Lower bounds from smaller clusters, for p p K⁻ π⁻ μ⁻

Five point charges move in continuous three-dimensional space, with H = Σ pᵢ²/2mᵢ + Σᵢ<ⱼ qᵢqⱼ/rᵢⱼ and ħ = 1. Particles 1 to 5 are p, p, K⁻, π⁻, μ⁻, with charges +1, +1, −1, −1, −1 and masses 8.88, 8.88, 4.672, 1.321, 1 in muon masses, so that energies are in muonic hartree. Only Coulomb forces act, and nothing decays. E is the bottom of the spectrum, at zero total momentum, with identical particles symmetric in space. Labels such as 13 name groups of particles. Bound E by splitting H.

Bounds are rounded outwards (lower ones down, upper ones up). Gaps, and percentages of them, come from the printed numbers.

If H is split into pieces, E is at least the sum of their ground energies. An attraction −g/r with kinetic energy νk²/2, where the momentum k is conjugate to the separation, has the ground energy −g²/(2ν). An isolated pair has ν = 1/mᵢ + 1/mⱼ:
attracting pairs | g | ν | energy alone
13, 23 | 1 | 1/8.88 + 1/4.672 | −1.531
14, 24 | 1 | 1/8.88 + 1/1.321 | −0.5750
15, 25 | 1 | 1/8.88 + 1 | −0.4494

Drop the repulsions (12, 34, 35, 45) and divide each particle's kinetic energy equally among its attractions. Rounded down, the pairs get ν₁₃ = ν₂₃ = 0.1445; ν₁₄ = ν₂₄ = 0.4160; ν₁₅ = ν₂₅ = 0.5375, so E ≥ −½[2 × 1/0.1445 + 2 × 1/0.4160 + 2 × 1/0.5375] ≥ −11.1848. Better, particle 1 gives all to 13; 2 gives all to 23; 3 gives 0.5 to 13 and 0.5 to 23; 4 gives 0.5 to 14 and 0.5 to 24; 5 gives 0.5 to 15 and 0.5 to 25. Then ν₁₃ = ν₂₃ = 0.2196; ν₁₄ = ν₂₄ = 0.3785; ν₁₅ = ν₂₅ = 0.5, and E ≥ −½[2 × 1/0.2196 + 2 × 1/0.3785 + 2 × 1/0.5] ≥ −9.1958.

At zero total momentum p₁ can be eliminated, and any combination Σcₙpₙ with cⱼ − cᵢ = 1 (and c₁ = 0) is conjugate to the separation of i and j. A semidefinite program picks
k₁₃ = 0.579p₂ + p₃ + 0.376p₄ + 0.381p₅, ν₁₃ = 0.266
k₁₄ = 0.175p₂ + 0.114p₃ + p₄ + 0.119p₅, ν₁₄ = 0.485
k₁₅ = 0.117p₂ + 0.077p₃ + 0.08p₄ + p₅, ν₁₅ = 0.592
k₂₃ = −0.579p₂ + 0.421p₃ − 0.203p₄ − 0.198p₅, ν₂₃ = 0.266
k₂₄ = −0.175p₂ − 0.061p₃ + 0.825p₄ − 0.056p₅, ν₂₄ = 0.485
k₂₅ = −0.117p₂ − 0.04p₃ − 0.037p₄ + 0.883p₅, ν₂₅ = 0.592
To three decimals, Σνk² is 0.224p₂² + 0.326p₃² + 0.868p₄² + 1.111p₅² + 0.224p₂·p₃ + 0.224p₂·p₄ + 0.224p₂·p₅ + 0.225p₃·p₄ + 0.224p₃·p₅ + 0.224p₄·p₅, and twice the kinetic energy is 0.225p₂² + 0.327p₃² + 0.87p₄² + 1.113p₅² + 0.225p₂·p₃ + 0.225p₂·p₄ + 0.225p₂·p₅ + 0.225p₃·p₄ + 0.225p₃·p₅ + 0.225p₄·p₅. Unrounded, the latter minus the former is positive semidefinite. So E ≥ −½[2 × 1/0.266 + 2 × 1/0.485 + 2 × 1/0.592] ≥ −7.5105.

A triple can also keep part of a repulsion. Each takes a positive part of the kinetic form, which fixes its three ν (rounded here, with their shares of the isolated values; the rest of each is spent in triples that lack that pair). Its energy is at least inf (hφ)/φ for its Hamiltonian h and any φ > 0 (Barta). Here log φ is a polynomial of 255 terms in compactified distances, and Bernstein expansions verify the infimum. With optimized shares:
134 (and likewise 234): potential −0.25/r₁₃ − 0.49/r₁₄ + 0.5/r₃₄, with ν₁₃ = 0.07585 (23%), ν₁₄ = 0.29139 (34%), ν₃₄ = 0.06990 (7.2%). Its pair 13 alone would have −0.4120, and the triple is above −0.41686.
135 (and likewise 235): potential −0.21/r₁₃ − 0.5/r₁₅ + 0.5/r₃₅, with ν₁₃ = 0.06216 (19%), ν₁₅ = 0.35240 (32%), ν₃₅ = 0.11855 (9.8%). Its pair 13 alone would have −0.3547, and the triple is above −0.35991.
145 (and likewise 245): potential −0.33/r₁₄ − 0.4/r₁₅ + 0.5/r₄₅, with ν₁₄ = 0.1903 (22%), ν₁₅ = 0.2796 (25%), ν₄₅ = 0.1918 (11%). Its pair 14 alone would have −0.2861, and the triple is above −0.28661.
123: potential −0.54/r₁₃ − 0.54/r₂₃ + 0.66/r₁₂, with ν₁₃ = 0.1781 (55%), ν₂₃ = 0.1781 (55%), ν₁₂ = 0.0002 (0.089%). Its pair 13 alone would have −0.8186, and the triple is above −0.82503.
124: potential −0.18/r₁₄ − 0.18/r₂₄ + 0.22/r₁₂, with ν₁₄ = 0.1437 (17%), ν₂₄ = 0.1437 (17%), ν₁₂ < 0.0001. Its pair 14 alone would have −0.1127, and the triple is above −0.11425.
125: potential −0.1/r₁₅ − 0.1/r₂₅ + 0.12/r₁₂, with ν₁₅ = 0.09540 (8.6%), ν₂₅ = 0.09540 (8.6%), ν₁₂ < 0.00001. Its pair 15 alone would have −0.05241, and the triple is above −0.05438.
So E ≥ −2 × 0.41686 − 2 × 0.35991 − 2 × 0.28661 − 0.82503 − 0.11425 − 0.05438 ≥ −3.1205.

From above, 300 correlated Gaussians give E ≤ −2.2021, in ball arithmetic. Relative to that energy:
pieces | E ≥ | gap | seconds
pairs, equal shares | −11.1848 | 408% | –
pairs, tuned shares | −9.1958 | 318% | –
pairs, mixed momenta | −7.5105 | 241% | 0.04
triples | −3.1205 | 42% | 140
Thus −3.1205 ≤ E ≤ −2.2021, from the row for triples. Triples close 83% of the gap that pairs leave.

The rest is uncertified. The triples' own trial energies add up to −3.0903, so up to about 3.3% of their gap comes from bounding them, and the rest from the splitting. With the repulsions dropped, the best triples would give about −7.25. In the Gaussian state the repulsion is 1.09 (12), 0.817 (34), 0.00722 (35) and 0.00721 (45), or 36% of the pairs' gap of 5.3084. Each triple's mean in that state exceeds its bound. The last column is the loss, relative to |E|, of the best splitting without that triple and its copies.
triple | mean | excess, over all copies | loss without it
134 (×2) | −0.28555 | 0.26262 | 21%
135 (×2) | −0.28291 | 0.15400 | 12%
145 (×2) | −0.20615 | 0.16092 | 10%
123 | −0.76086 | 0.06417 | 38%
124 | −0.02191 | 0.09234 | 2.7%
125 | 0.12981 | 0.18419 | 0.63%

The relaxations' optimal ⟨1/r⟩, beside the Gaussian state's:
pairs | coupling | pairs' optimum | triples' optimum | Gaussians
12 | +1 | dropped | 0.35 | 1.09
13, 23 | −1 | 3.76 | 1.7 | 2.16
14, 24 | −1 | 2.06 | 0.84 | 0.996
15, 25 | −1 | 1.69 | 0.74 | 0.00722
34 | +1 | dropped | 0.036 | 0.817
35 | +1 | dropped | 0.045 | 0.00722
45 | +1 | dropped | not resolved | 0.00721